Temple and Lehmann bounds for a string-breaking potential for bottom–charm mesons in the p wave

In the continuum in three dimensions, H = −0.4∇² + V(r), in GeV and GeV⁻¹, for a reduced mass of 1.25, with V(r) = −0.5/r + 2(1 − e^(−0.1r)). Bound the lowest level E with ℓ = 1, using N-term polynomials in r times r² e^(−0.9r) or in r² times r² e^(−0.15r²) as reduced radial functions. Errors are relative to the binding energy below V(∞) = 2.

Bounds are rounded outwards (lower ones down, upper ones up), and Temple's parameter ρ is rounded down. Errors and the gap come from the printed numbers.

Temple's bound, E ≥ ⟨H⟩ − σ²/(ρ − ⟨H⟩) with σ² = ⟨H²⟩ − ⟨H⟩², follows from (H − E)(H − ρ) ≥ 0. It needs a ρ above ⟨H⟩ and no higher than the rest of this sector's spectrum. Interval arithmetic shows V + 0.8/r² ≥ 1.1389 + 0.017324244/sinh²(0.21r) − 1.113288624 sech²(0.21r). That Pöschl–Teller potential, a constant plus 0.4[α²s(s − 1)/sinh²(αr) − α²b(b + 1) sech²(αr)] with α = 0.21, s = 1.61 and b = 7.46, adds 0.4[−α²(b − s − 2n)²] to that constant for n nodes. It therefore has its second level at 1.1389 + 0.4[−(0.21·3.85)²] ≈ 0.8774, so take ρ = 0.87. For reference, node counting gives 0.56003045 < E < 0.56003046. The tables give the N-term Ritz upper bound, that state's variance and Temple bound, and Lehmann's lower bound. Brackets give errors from the middle of the node count's interval.

For u = r² e^(−0.9r), Hu/u = 0.94/r + 1.676 − 2e^(−0.1r). ⟨1/r⟩ = 9/20 = 0.45 and ⟨e^(−0.1r)⟩ = 1889568/2476099 ≈ 0.763123, so ⟨H⟩ ≈ 0.572754. The square is 0.8836/r² + 3.15088/r + 2.808976 − 3.76e^(−0.1r)/r − 6.704e^(−0.1r) + 4e^(−0.2r), so ⟨H²⟩ ≈ 0.238572 + 1.417896 + 2.808976 − 1.362938 − 5.115976 + 2.361960 ≈ 0.348490 and σ² ≈ 0.020443. Temple subtracts 0.020443/0.29725 ≈ 0.06877.
With u normalized and ru added, the matrices of 1, H and H² are S ≈ [[1, 2.77778], [2.77778, 9.25926]], H ≈ [[0.572754, 1.57912], [1.57912, 5.84615]] and G ≈ [[0.34849, 0.883203], [0.883203, 3.90776]]. From the unrounded entries, Ritz's equation is λ² − 1.54000λ + 0.553902 ≈ 0. Lehmann's bound, the best Temple bound in the span, is the root below ρ of det(G − ρH − λ(H − ρS)), here λ² − 3.14202λ + 1.43445 ≈ 0.
N | Ritz | its σ² | its Temple bound | Lehmann
1 | 0.57276 (0.88%) | 0.02044 | 0.503 (4.0%) | 0.503 (4.0%)
2 | 0.5726 (0.87%) | 0.0178 | 0.512 (3.3%) | 0.5543 (0.40%)
3 | 0.56158 (0.11%) | 0.001322 | 0.5572 (0.20%) | 0.55919 (0.058%)
4 | 0.56020 (0.012%) | 0.000828 | 0.5575 (0.18%) | 0.55926 (0.054%)
6 | 0.560056 (0.0018%) | 0.0000573 | 0.55987 (0.011%) | 0.559964 (0.0046%)
8 | 0.5600316 (0.000080%) | 9.33×10⁻⁶ | 0.560001 (0.0020%) | 0.5600209 (0.00066%)
At N = 8 (0.1 s), the Ritz state's innermost 1% of probability carries 80% of σ², and its outermost 1% carries 4%. The node count's ρ = 0.893 would take Lehmann's bound to 0.56002955 (0.000063%).

For u = r² e^(−0.15r²), Hu/u = −0.5/r + 2.6 − 0.036r² − 2e^(−0.1r). ⟨1/r⟩ = 2√30/(15√π) ≈ 0.4120258, ⟨r²⟩ = 25/3 ≈ 8.333333 and ⟨e^(−0.1r)⟩ ≈ 0.7627812, so ⟨H⟩ ≈ 0.5684247. The square is 0.25/r² − 2.6/r + 6.76 + 0.036r − 0.1872r² + 0.001296r⁴ + 2e^(−0.1r)/r − 10.4e^(−0.1r) + 0.144r²e^(−0.1r) + 4e^(−0.2r), so ⟨H²⟩ ≈ 0.0500000 − 1.0712671 + 6.7600000 + 0.0988862 − 1.5600000 + 0.1260000 + 0.6489559 − 7.9329246 + 0.8664721 + 2.3451796 ≈ 0.3313021 and σ² ≈ 0.0081955. Temple subtracts 0.0081955/0.30158 ≈ 0.02718.
Adding r²u gives S ≈ [[1, 8.33333], [8.33333, 97.2222]], H ≈ [[0.568425, 4.75891], [4.75891, 65.9289]] and G ≈ [[0.331302, 2.78409], [2.78409, 48.4781]]. From the unrounded entries, Ritz's equation is λ² − 1.50758λ + 0.533821 ≈ 0. Lehmann's is λ² − 1.78288λ + 0.672140 ≈ 0.
N | Ritz | its σ² | its Temple bound | Lehmann
1 | 0.5685 (0.59%) | 0.00820 | 0.541 (1.3%) | 0.541 (1.3%)
2 | 0.5684 (0.58%) | 0.00822 | 0.541 (1.3%) | 0.541 (1.3%)
3 | 0.5619 (0.13%) | 0.00374 | 0.549 (0.77%) | 0.5528 (0.50%)
4 | 0.5614 (0.095%) | 0.00322 | 0.5509 (0.63%) | 0.5528 (0.50%)
6 | 0.56051 (0.033%) | 0.00184 | 0.5545 (0.38%) | 0.5557 (0.30%)
8 | 0.56027 (0.017%) | 0.00124 | 0.5562 (0.27%) | 0.5569 (0.22%)
At N = 8 (1.9 s), the Ritz state's innermost 1% of probability carries 70% of σ², and its outermost 1% carries 4%.

With ρ = 0.87, the tables give at best 0.5600209 ≤ E ≤ 0.5600316, a gap of 0.00074%.